A moment hierarchy for spins 1 on a 15-site fragment of the triangular lattice

All 15 sites have spin s = 1. H = Σ J Sᵢ·Sⱼ over 26 bonds:
J = 1 on 1–2, 1–4, 1–5, 2–3, 2–5, 2–6, 3–6, 3–7, 4–5, 5–6, 5–8, 6–7, 6–8, 8–10, 8–11, 9–10, 9–13, 10–11, 10–13, 10–14, 11–12, 11–14, 11–15, 12–15, 13–14, 14–15
It has 1.4×10⁷ states and 8 site symmetries. Enclose its ground-state energy E₀.

Bounds are rounded outwards (lower ones down, upper ones up). Gaps and percentages come from the printed bounds.

Luttinger–Tisza. As a matrix, J + diag(μ) ⪰ 0 for μ = 1.35 on {1,3,13,15}, 3.32 on {2,14}, 1.69 on {4,7,9,12}, 1.82 on {5,6,10,11} and 2.93 on {8}. Then H + ½Σ μSᵢ² is a sum of squares, and E₀ ≥ −½Σ μ s(s+1) = −½(4×1.35×2 + 2×3.32×2 + 4×1.69×2 + 4×1.82×2 + 2.93×2) ≥ −29.010. With s² instead, unentangled states have ⟨H⟩ ≥ −14.505.

Or split H into solvable pieces and their symmetry images, and add up the minima. S(A) sums the spins on the sites A:
  S₂·S(1,3,5,6) ≥ −1×(4 + 1) = −5; likewise S₁₄·S(10,11,13,15)
  0.5 S(1,4,5)² ≥ 0; likewise S(3,6,7)², S(9,10,13)² and S(11,12,15)²
  0.5 S(5,6,8)² ≥ 0; likewise S(8,10,11)²
Subtract the squares' s(s+1) terms, 9×2 = 18. So E₀ ≥ −2×5 − 18 = −28. Luttinger–Tisza's optimum would make S₂·S(1,3,5,6) ≈ −6.6, below its minimum.

Singlets on 1–5, 2–6, 3–7, 8–11, 9–13, 10–14, 12–15 give E₀ ≤ −7×2 = −14.

Matrix-product states of spin 0 keeping 10, 30 and 100 multiplets (1 s) certify E₀ ≤ −20.463, −20.477 and −20.477. From below, minimize ⟨H⟩ over moments that obey ⟨O†O⟩ ≥ 0 for O in a growing span of operators, and two commutator conditions that any ground state meets. Quadratics are Sᵢ·Sⱼ, Sᵢ×Sⱼ and the symmetric traceless tensors SᵢᵃSⱼᵇ (also with i = j). Gaps are relative to the best trial energy, −20.477:
  the identity and the 15 spins, which is Luttinger–Tisza with the best μ (26 moments, <0.1 s): E₀ ≥ −28.954, gap 41%
  + quadratics on the 26 bonds (266 moments, <0.1 s): E₀ ≥ −21.785, gap 6.4%
  + quadratics on 54 pairs within distance 2 (612 moments, 0.3 s): E₀ ≥ −21.422, gap 4.6%
  + quadratics on all 105 pairs (957 moments, 1 s): E₀ ≥ −21.327, gap 4.2%
  + ⟨[H, Sᵢ·Sⱼ×Sₖ]⟩ = 0 (957 moments, 1 s): E₀ ≥ −21.279, gap 3.9%
  + ⟨[O†, [H, O]]⟩ ≥ 0 (957 moments, 5 s): E₀ ≥ −21.176, gap 3.4%
  + Sᵢ(Sⱼ·Sₖ) and Sᵢ·Sⱼ×Sₖ on connected sites (3491 moments, 20 s): E₀ ≥ −20.679, gap 0.99%
So −1.3786 ≤ E₀/15 ≤ −1.3651. Entanglement gains at least −14.505 + 20.477 = 5.972, and the enclosure's width, 0.202, is 3.4% of that.

The quadratics gain 7.627 in reaching −21.327. That bound falls to −21.866 (7% of the gain lost) without Sᵢ·Sⱼ, falls to −24.919 (47% of the gain lost) without Sᵢ×Sⱼ and falls to −21.360 (under 1% of the gain lost) without the tensors.

Uncertified mean ⟨Sᵢ·Sⱼ⟩ in the last relaxation (trial state in brackets), for 40 of the 105 pairs:
  distance 1: −1.241 (−1.246) on 4 pairs like 1–2, −1.423 (−1.429) on 4 pairs like 1–4, 0.455 (0.497) on 4 pairs like 1–5, −0.817 (−0.825) on 4 pairs like 2–5, −1.183 (−1.182) on 4 pairs like 4–5, −0.100 (−0.058) on 2 pairs like 5–6, −0.910 (−0.905) on 4 pairs like 5–8
  distance 2: 0.669 (0.681) on 2 pairs like 1–3
  distance 3: −0.752 (−0.766) on 4 pairs like 1–7
  distance 4: −0.301 (−0.367) on 8 pairs like 1–9
The pieces' gap of 37% arises as the trial state's unrounded correlations give S₂·S(1,3,5,6) ≈ −4.14 against −5, 0.5 S(1,4,5)² ≈ 0.89 against 0 and 0.5 S(5,6,8)² ≈ 1.1 against 0.

With ⟨H⟩ at most the trial energy, quadratics and commutators certify that in any ground state ⟨Sᵢ·Sⱼ⟩, averaged over the 4 pairs like 1–5, is in [−0.43, 0.917], which leaves its sign open. Likewise S(S+1) ≤ 5.7, so the total spin is at most 1.